The least kinetic energy at given moments

(a) A state of a particle on the line has ⟨t⟩ = 0, ⟨t²⟩ = 77/225, ⟨t³⟩ = 0 and ⟨t⁴⟩ = 51/275, where t = tanh x. Bound the least possible value T of ‖∇ψ‖² for such a state, with ‖ψ‖ = 1.
(b) As in (a), with ⟨t⟩ = 13/41, ⟨t²⟩ = 43/123, ⟨t³⟩ = 19/123 and ⟨t⁴⟩ = 257/1353.
(c) As in (a), with ⟨t⟩ = 13/23, ⟨t²⟩ = 79/207, ⟨t³⟩ = 19/69 and ⟨t⁴⟩ = 53/253.

Bounds are rounded outwards (lower ones down, upper ones up). Gaps and percentages come from the rounded numbers as printed.

(a) Every real W(x) gives T ≥ ⟨W′ − W²⟩. For W = ΣaᵢWᵢ that is a·b − a·Ma, with bᵢ = ⟨Wᵢ′⟩ and Mᵢⱼ = ⟨WᵢWⱼ⟩, and it is largest at Ma = b/2.

Take W₁ = 1:
  b₁ = 0
  M₁₁ = 1
That gains nothing.

Add W₂ = t:
  b₂ = ⟨−t² + 1⟩ = −77/225 + 1 = 148/225
  M₁₂ = ⟨t⟩ = 0
  M₂₂ = ⟨t²⟩ = 77/225
The best field is W = 74t/77, so T ≥ ((74/77)·(148/225))/2 = 5476/17325 > 0.316.

Add W₃ = t²:
  b₃ = ⟨−2t³ + 2t⟩ = 0
  M₁₃ = ⟨t²⟩ = 77/225
  M₂₃ = ⟨t³⟩ = 0
  M₃₃ = ⟨t⁴⟩ = 51/275
That gains nothing, as the odd moments vanish.

The given moments are those of ψ = (1 + 2t²)φ with φ = sech²x, as follows from (n + 4)⟨tⁿ⁺¹⟩ = n⟨tⁿ⁻¹⟩ under φ². In those averages
  norm = ⟨4t⁴ + 4t² + 1⟩ = 12/35 + 4/5 + 1 = 15/7
  kinetic = ⟨64t⁶ − 32t⁴ + 4t²⟩ = 64/21 − 96/35 + 4/5 = 116/105
so T ≤ (116/105)/(15/7) = 116/225 < 0.516.

So 0.316 ≤ T ≤ 0.516, a gap of 39% of the upper bound.

(b) Take W₁ = 1:
  b₁ = 0
  M₁₁ = 1
That gains nothing.

Add W₂ = t:
  b₂ = ⟨−t² + 1⟩ = −43/123 + 1 = 80/123
  M₁₂ = ⟨t⟩ = 13/41
  M₂₂ = ⟨t²⟩ = 43/123
The best field is W = 205t/157 − 65/157, so T ≥ ((205/157)·(80/123))/2 = 200/471 > 0.424.

Add W₃ = t²:
  b₃ = ⟨−2t³ + 2t⟩ = −38/123 + 26/41 = 40/123
  M₁₃ = ⟨t²⟩ = 43/123
  M₂₃ = ⟨t³⟩ = 19/123
  M₃₃ = ⟨t⁴⟩ = 257/1353
The best field is W = 33660t²/19147 + 19105t/19147 − 17825/19147, so T ≥ ((19105/19147)·(80/123) + (33660/19147)·(40/123))/2 > 0.610.

The given moments are those of ψ = (1 + t + 2t²)φ with φ = sech²x, as follows from (n + 4)⟨tⁿ⁺¹⟩ = n⟨tⁿ⁻¹⟩ under φ². In those averages
  norm = ⟨4t⁴ + 4t³ + 5t² + 2t + 1⟩ = 12/35 + 1 + 1 = 82/35
  kinetic = ⟨64t⁶ + 48t⁵ − 23t⁴ − 28t³ − 2t² + 4t + 1⟩ = 64/21 − 69/35 − 2/5 + 1 = 176/105
so T ≤ (176/105)/(82/35) = 88/123 < 0.716.

So 0.610 ≤ T ≤ 0.716, a gap of 15% of the upper bound. The successive lower bounds 0.424 and 0.610 reach 59% and 85% of it.

(c) Take W₁ = 1:
  b₁ = 0
  M₁₁ = 1
That gains nothing.

Add W₂ = t:
  b₂ = ⟨−t² + 1⟩ = −79/207 + 1 = 128/207
  M₁₂ = ⟨t⟩ = 13/23
  M₂₂ = ⟨t²⟩ = 79/207
The best field is W = 184t/37 − 104/37, so T ≥ ((184/37)·(128/207))/2 = 512/333 > 1.537.

Add W₃ = t²:
  b₃ = ⟨−2t³ + 2t⟩ = −38/69 + 26/23 = 40/69
  M₁₃ = ⟨t²⟩ = 79/207
  M₂₃ = ⟨t³⟩ = 19/69
  M₃₃ = ⟨t⁴⟩ = 53/253
The best field is W = −2574t²/2503 + 14917t/2503 − 7449/2503, so T ≥ ((14917/2503)·(128/207) − (2574/2503)·(40/69))/2 > 1.544.

The given moments are those of ψ = (1 + 3t + 2t²)φ with φ = sech²x, as follows from (n + 4)⟨tⁿ⁺¹⟩ = n⟨tⁿ⁻¹⟩ under φ². In those averages
  norm = ⟨4t⁴ + 12t³ + 13t² + 6t + 1⟩ = 12/35 + 13/5 + 1 = 138/35
  kinetic = ⟨64t⁶ + 144t⁵ + 49t⁴ − 84t³ − 50t² + 12t + 9⟩ = 64/21 + 21/5 − 10 + 9 = 656/105
so T ≤ (656/105)/(138/35) = 328/207 < 1.585.

So 1.544 ≤ T ≤ 1.585, a gap of 2.6% of the upper bound. The successive lower bounds 1.537 and 1.544 reach 97.0% and 97.4% of it.